O(3) quantum rotors on the tetragonal lattice

Each site of the infinite tetragonal lattice (square layers directly above one another) has a unit vector n with 3 components, whose squared angular momentum L² has levels l(l + 1). A site has 4 in-plane bonds and 2 interlayer bonds.
H = ½ Σ L_i² − 4 Σ_in-plane n_i·n_j − Σ_interlayer n_i·n_j.
Bound the ground-state energy per site, e.

Bounds are rounded outwards (lower ones down, upper ones up). Gaps come from the printed bounds.

Write the coupling as −9n·γn, where the matrix γ has 2/9 on in-plane bonds and 1/18 on interlayer bonds. Then −1 ≤ γ ≤ 1, and dropping L² gives e ≥ −9. Next give each bond the share |γ_ij| of its ends' kinetic energy. Its ground state is rotation invariant, and there it is |γ_ij| times the pendulum L² − 18 cos θ, with cos θ = n_i·n_j, which is tridiagonal on the zonal harmonics C_l, since cos θ C_l = ((l + 1)C_(l+1) + l C_(l−1))/(2l + 1). Its off-diagonal entries are negative, so putting any positive numbers in place of the C_l bounds it by the least ratio of a row's value to its C_l. Successive ratios C_l/C_(l−1) = 0.695, 0.49, 0.354, 0.263, 0.202, 0.186, 1, 1, … give at least −12.52. The shares add up to ½ per site, so e ≥ −6.260.

Completing a square gives L_i² ≥ div F_i − F_i² for any tangent field F_i. For a matrix B = b(γ), let F_i be the part of (Bn)_i tangent to the sphere, and s = n_i·(Bn)_i. Then L_i² ≥ 2(B_ii − s) + s² − (Bn)_i², and s² − 2s ≥ −1. What is left of H is a quadratic form in unit vectors, which its extreme eigenvalue bounds, so
e ≥ tr b − 1/2 − ½ max(b² + 18γ),
with the trace taken per site and the maximum over −1 ≤ γ ≤ 1. Closed walks, with steps u = 2/9 and v = 1/18, give tr γ² = 4u² + 2v² = 11/54, tr γ⁴ = 36u⁴ + 48u²v² + 6v⁴ = 185/1944 and tr γ⁶ = 400u⁶ + 1080u⁴v² + 360u²v⁴ + 20v⁶ ≈ 0.0565, while tr γ = tr γ³ = tr γ⁵ = 0.
b = 3.27 − 2.75γ has tr b = 3.27 and b² + 18γ = 10.6929 + 0.015γ + 7.5625γ² ≤ 18.271, so e ≥ −6.366.
b = 4.2 − 2.54γ − 1.46γ² has tr b ≈ 3.90259 and b² + 18γ = 17.64 − 3.336γ − 5.8124γ² + 7.4168γ³ + 2.1316γ⁴ ≤ 18.04, so e ≥ −5.618.
b = 4.24 − 2.12γ − 1.19γ² − 0.83γ³ has tr b ≈ 3.99759 and b² + 18γ = 17.9776 + 0.0224γ − 5.5968γ² − 1.9928γ³ + 4.9353γ⁴ + 1.9754γ⁵ + 0.6889γ⁶ ≤ 18.01, so e ≥ −5.508.
The spherical model's b = √(18 − 18γ) has tr b ≥ 4.1084 by Gauss quadrature, so e ≥ −5.392, which is the spin-wave energy less 1/2, but for rounding and the error of that quadrature.

From above, independent rotors with |ψ|² = exp(κ cos θ) have ⟨cos θ⟩ = m(κ) = coth κ − 1/κ and energy ¼κm − 9m². At κ = 7.9, m = 0.8734 and e ≤ −5.140. If |ψ|² is the distribution of the directions of correlated Gaussian vectors, the bound is only −4.088.

The table collects the lower bounds, by the degree of b. Gaps to −5.140 are relative to the best trial state's zero-point energy, −5.140 + 9 = 3.860.
method | e ≥ | gap | seconds
single bonds | −6.260 | 29% | –
degree 1 | −6.366 | 32% | 0.005
degree 2 | −5.618 | 12% | 0.008
degree 3 | −5.508 | 9.5% | 0.01
degree 5 | −5.424 | 7.4% | 0.02
degree 8 | −5.399 | 6.7% | 0.08
square root | −5.392 | 6.5% | 0.1
So −5.392 ≤ e ≤ −5.140. Second-order perturbation theory gives −(2 × 16 + 1)/6 ≈ −5.500, below the proved floor. Spin waves give −9 + 4.109 ≈ −4.89, above a trial state.
The structure factor S(k) averages to n² = 1 over the zone. For k ≠ 0, reflection positivity caps each component's susceptibility at 1/ε, with ε = 18(1 − γ(k)), and its double commutator with H is 2/3. So S(k) ≤ ½√(6/ε), whose average is at most ½√6 × 0.271. The rest, at least 0.66, must sit at k = 0, which proves long-range order.

With N components, the coupling scaled as N(N − 1), and the better lower bound's gap relative to the size of the upper bound:
N | factor | e ≥ (bonds) | e ≥ (square root) | e ≤ | state | gap
2 | 1/3 | −2.168 | −1.939 | −1.835 | product | 5.7%
5 | 10/3 | −20.32 | −17.00 | −16.28 | product | 4.4%
9 | 12 | −71.89 | −59.08 | −56.77 | product | 4.1%
16 | 40 | −237.59 | −193.25 | −186.05 | product | 3.9%
32 | 496/3 | −976.10 | −789.31 | −771.61 | Gaussian | 2.3%